Power iteration with two-sided bounds for two electrons on a sawtooth ring of three triangles

The bonds ⟨ij⟩ are 1–2, 1–3, 1–5, 1–6, 2–3, 3–4, 3–5, 4–5, 5–6. An up and a down electron hop with amplitude −t, and have energy U on the same site and V on bonded sites. Enclose the lowest eigenvalue E₀ for
  (a) t = 3 on 1–3, 1–5, 3–5 and 2 elsewhere; U = 2; V = 0
  (b) t = 1 on 1–3, 1–5, 3–5 and 2 elsewhere; U = 6; V = 2
  (c) t = 1; U = 6; V = −1
  (d) t = 2; U = 4; V = 3

Bounds are rounded outwards (lower ones down, upper ones up). Percentages come from the rounded numbers as printed.

(a) Let ψ depend on the particles' sites, in the order named. No off-diagonal element is positive, so by Perron–Frobenius some ground state is nonnegative and has every symmetry. Up to the site permutations (1 3 5)(2 4 6) and (1 3)(4 6), and exchanging the electrons, the amplitudes (with their weights) are ψ₁ on [1,1] (3), ψ₂ on [1,2] (12), ψ₃ on [1,3] (6), ψ₄ on [1,4] (6), ψ₅ on [2,2] (3), ψ₆ on [2,4] (6). The weight w counts the configurations that share an amplitude. H is symmetric for the squared norm Σ wψ², and ⟨H⟩ = Σ wψ(Hψ)/Σ wψ². On the amplitudes, H acts as
  (Hψ)₁ = 2ψ₁ − 8ψ₂ − 12ψ₃
  (Hψ)₂ = −2ψ₁ − 3ψ₂ − 2ψ₃ − 3ψ₄ − 2ψ₅ − 2ψ₆
  (Hψ)₃ = −6ψ₁ − 4ψ₂ − 6ψ₃ − 4ψ₄
  (Hψ)₄ = −6ψ₂ − 4ψ₃ − 4ψ₆
  (Hψ)₅ = −8ψ₂ + 2ψ₅
  (Hψ)₆ = −4ψ₂ − 4ψ₄

For any positive ψ, E₀ lies between the least and the greatest ratio Hψ/ψ (Collatz–Wielandt), taken entry by entry. A well-chosen constant minus H amplifies the ground state. Apply 1 − H repeatedly, removing common factors. Each row gives valid bounds, rounded outwards, with the first entry that sets each, and the best are kept:
ψ | Hψ | least ratio | greatest ratio
(1, 1, 1, 1, 1, 1) | (−18, −14, −20, −14, −6, −8) | −20.0000 (ψ₃) | −6.0000 (ψ₅)
(19, 15, 21, 15, 7, 9) | (−334, −202, −360, −210, −106, −120) | −17.5790 (ψ₁) | −13.3333 (ψ₆)
(353, 217, 381, 225, 113, 129) | (−5602, −3278, −6172, −3342, −1510, −1768) | −16.1995 (ψ₃) | −13.3628 (ψ₅)
The last ψ has ⟨H⟩ = −34969644/2251764 ≤ −15.5298.

Hence −16.1995 ≤ E₀ ≤ −15.5298, a gap of 4.3% of the trial energy's depth below the best unsymmetrized configuration (at 0). Numerically (uncertified) E₀ ≈ −15.5811, so the lower bound has 92% of the slack.

(b) Now
  (Hψ)₁ = 6ψ₁ − 8ψ₂ − 4ψ₃
  (Hψ)₂ = −2ψ₁ + ψ₂ − 2ψ₃ − ψ₄ − 2ψ₅ − 2ψ₆
  (Hψ)₃ = −2ψ₁ − 4ψ₂ − 4ψ₄
  (Hψ)₄ = −2ψ₂ − 4ψ₃ − 4ψ₆
  (Hψ)₅ = −8ψ₂ + 6ψ₅
  (Hψ)₆ = −4ψ₂ − 4ψ₄

Apply 5 − H repeatedly:
ψ | Hψ | least ratio | greatest ratio
(1, 1, 1, 1, 1, 1) | (−6, −8, −10, −10, −2, −8) | −10.0000 (ψ₃) | −2.0000 (ψ₅)
(11, 13, 15, 15, 7, 13) | (−98, −94, −134, −138, −62, −112) | −9.2000 (ψ₄) | −7.2307 (ψ₂)
(153, 159, 209, 213, 97, 177) | (−1190, −1326, −1794, −1862, −690, −1488) | −8.7418 (ψ₄) | −7.1134 (ψ₅)
The last ψ has ⟨H⟩ = −9486576/1124100 ≤ −8.4392.

Hence −8.7418 ≤ E₀ ≤ −8.4392, a gap of 3.6% of the trial energy's depth below the best unsymmetrized configuration (at 0). Numerically E₀ ≈ −8.4496, so the lower bound has 97% of the slack.

(c) Now
  (Hψ)₁ = 6ψ₁ − 4ψ₂ − 4ψ₃
  (Hψ)₂ = −ψ₁ − 2ψ₂ − ψ₃ − ψ₄ − ψ₅ − ψ₆
  (Hψ)₃ = −2ψ₁ − 2ψ₂ − 3ψ₃ − 2ψ₄
  (Hψ)₄ = −2ψ₂ − 2ψ₃ − 2ψ₆
  (Hψ)₅ = −4ψ₂ + 6ψ₅
  (Hψ)₆ = −2ψ₂ − 2ψ₄

Apply 5 − H repeatedly:
ψ | Hψ | least ratio | greatest ratio
(1, 1, 1, 1, 1, 1) | (−2, −7, −9, −6, 2, −4) | −9.0000 (ψ₃) | 2.0000 (ψ₅)
(7, 12, 14, 11, 3, 9) | (−62, −68, −102, −70, −30, −46) | −10.0000 (ψ₅) | −5.1111 (ψ₆)
(97, 128, 172, 125, 45, 91) | (−618, −786, −1216, −782, −242, −506) | −7.0698 (ψ₃) | −5.3777 (ψ₅)
The last ψ has ⟨H⟩ = (−179838 − 1207296 − 1254912 − 586500 − 32670 − 276276)/(28227 + 196608 + 177504 + 93750 + 6075 + 49686) ≤ −6.4102.

Hence −7.0698 ≤ E₀ ≤ −6.4102, a gap of 12% of the trial energy's depth below the best unsymmetrized configuration (at −1). Numerically E₀ ≈ −6.4644, so the lower bound has 92% of the slack.

(d) Now
  (Hψ)₁ = 4ψ₁ − 8ψ₂ − 8ψ₃
  (Hψ)₂ = −2ψ₁ + ψ₂ − 2ψ₃ − 2ψ₄ − 2ψ₅ − 2ψ₆
  (Hψ)₃ = −4ψ₁ − 4ψ₂ − ψ₃ − 4ψ₄
  (Hψ)₄ = −4ψ₂ − 4ψ₃ − 4ψ₆
  (Hψ)₅ = −8ψ₂ + 4ψ₅
  (Hψ)₆ = −4ψ₂ − 4ψ₄

Apply 3 − H repeatedly:
ψ | Hψ | least ratio | greatest ratio
(1, 1, 1, 1, 1, 1) | (−12, −9, −13, −12, −4, −8) | −13.0000 (ψ₃) | −4.0000 (ψ₅)
(15, 12, 16, 15, 7, 11) | (−164, −116, −184, −156, −68, −108) | −11.5000 (ψ₃) | −9.6666 (ψ₂)
(209, 152, 232, 201, 89, 141) | (−2236, −1592, −2480, −2100, −860, −1412) | −10.6986 (ψ₁) | −9.6629 (ψ₅)
The last ψ has ⟨H⟩ = −11714712/1116690 ≤ −10.4905.

Hence −10.6986 ≤ E₀ ≤ −10.4905, a gap of 2.0% of the trial energy's depth below the best unsymmetrized configuration (at 0). Numerically E₀ ≈ −10.4967, so the lower bound has 97% of the slack.